Particular solutions in a notched heptagon

The vertices are A(2, 0), B(7, 3), C(4, 7), D(3, 6), E(1, 5), F(0, 2) and G(0, 1), anticlockwise. Enclose the lowest eigenvalues of the continuum −∇² with hard walls.

Bounds are rounded outwards (lower ones down, upper ones up), and the relative error ε is rounded up.

In polar coordinates about a corner, with θ = 0 on the next side and continuous across the polygon, write [ν] = J_ν(0.861r) sin νθ. If ν is a multiple of 180°/angle, this vanishes on both adjacent sides. The sum u of the terms below solves −∇²u = 0.861²u exactly, and is fitted to be small on the walls. Every fit starts from an accurate finite-element estimate of the level.

corner | angle | terms | r, θ at (3, 3.5) | value there
A | 122.47° | 1.57[1.470] + 2.83[2.939] | 3.640, 43.1° | 1.4078
B | 84.09° | −5.1[2.140] | 4.031, 46.0° | −2.3655
C | 81.87° | 3.28[2.199] | 3.640, 29.1° | 1.3873
D | 198.43° | 0.82[0.907] + 0.44[1.814] − 1.73[2.721] | 2.500, 63.4° | 0.5128
E | 135° | 1.37[4/3] + 2.67[8/3] | 2.500, 71.6° | 0.6263
F | 161.57° | −0.41[1.114] + 1.17[2.228] − 1.54[3.342] | 3.354, 116.6° | −0.8163
G | 116.57° | −0.91[1.544] − 4.1[3.088] | 3.905, 66.4° | 0.2454

side | u at its midpoint, corner by corner | proved bound on its size along the side
AB | 0.6458 + 0.4706 + 0.2212 + 0.5049 − 1.8355 = 0.0070 | 0.013
BC | 0.5780 + 0.2126 − 1.0087 − 0.2324 + 0.4640 = 0.0135 | 0.015
CD | −0.1263 − 0.5111 + 0.0836 − 0.6676 + 1.2209 = −0.0005 | 0.0066
DE | −0.0298 − 0.7214 − 0.3345 − 0.5537 + 1.6330 = −0.0064 | 0.011
EF | −0.362 + 0.474 − 0.313 + 0.206 = 0.005 | 0.029
FG | −0.023 + 0.781 − 0.159 − 0.726 + 0.156 = 0.029 | 0.029
GA | 0.1420 − 0.5046 − 0.6516 + 0.9952 + 0.0239 = 0.0049 | 0.019

On the disc of radius 2.2 about (3, 3.5), the angular mean of u is 0.998 J₀(0.861r), whose square integrates to 0.998²π×2.2²(J₀² + J₁²), with J₀ = 0.285 and J₁ = 0.581 at the rim. So ‖u‖ ≥ 2.51. Then ε = (wall maximum)√area/‖u‖ ≤ 0.029√27.5/2.51 ≤ 0.061, and Moler–Payne puts a level between 0.861²/(1 ± ε), in [0.698, 0.790]. It is λ₁, since finite elements prove λ₂ ≥ 1.53. Longer sums, with the wavenumber refitted, give:

terms | relative error ε | lower | upper | time
16 | 0.044 | 0.710 | 0.776 | 0.2 s
24 | 0.018 | 0.729 | 0.757 | 0.4 s
32 | 0.00032 | 0.74275 | 0.74323 | 0.4 s
40 | 5.7×10⁻⁵ | 0.742945 | 0.743031 | 0.5 s
48 | 1.7×10⁻⁵ | 0.742975 | 0.743001 | 0.6 s

With one corner left out and all 32 terms placed at the others, ε is 0.030 without D (ν = 0.907), 0.025 without E (ν = 4/3), 0.015 without A (ν = 1.470), 0.0096 without F (ν = 1.114), 0.0055 without G (ν = 1.544), 0.0014 without B (ν = 2.140) and 0.00092 without C (ν = 2.199).

Higher levels are enclosed in the same way, and numbered by finite-element bounds on their neighbours.

level | the one before ≤ | the next ≥ | ε, 48 terms | enclosure
2 | 0.743 | 2.11 | 2.7×10⁻⁵ | 1.553501 to 1.553586
3 | 1.56 | 2.71 | 4.6×10⁻⁵ | 2.13409 to 2.13429
4 | 2.14 | 3.14 | 3.6×10⁻⁵ | 2.75565 to 2.75586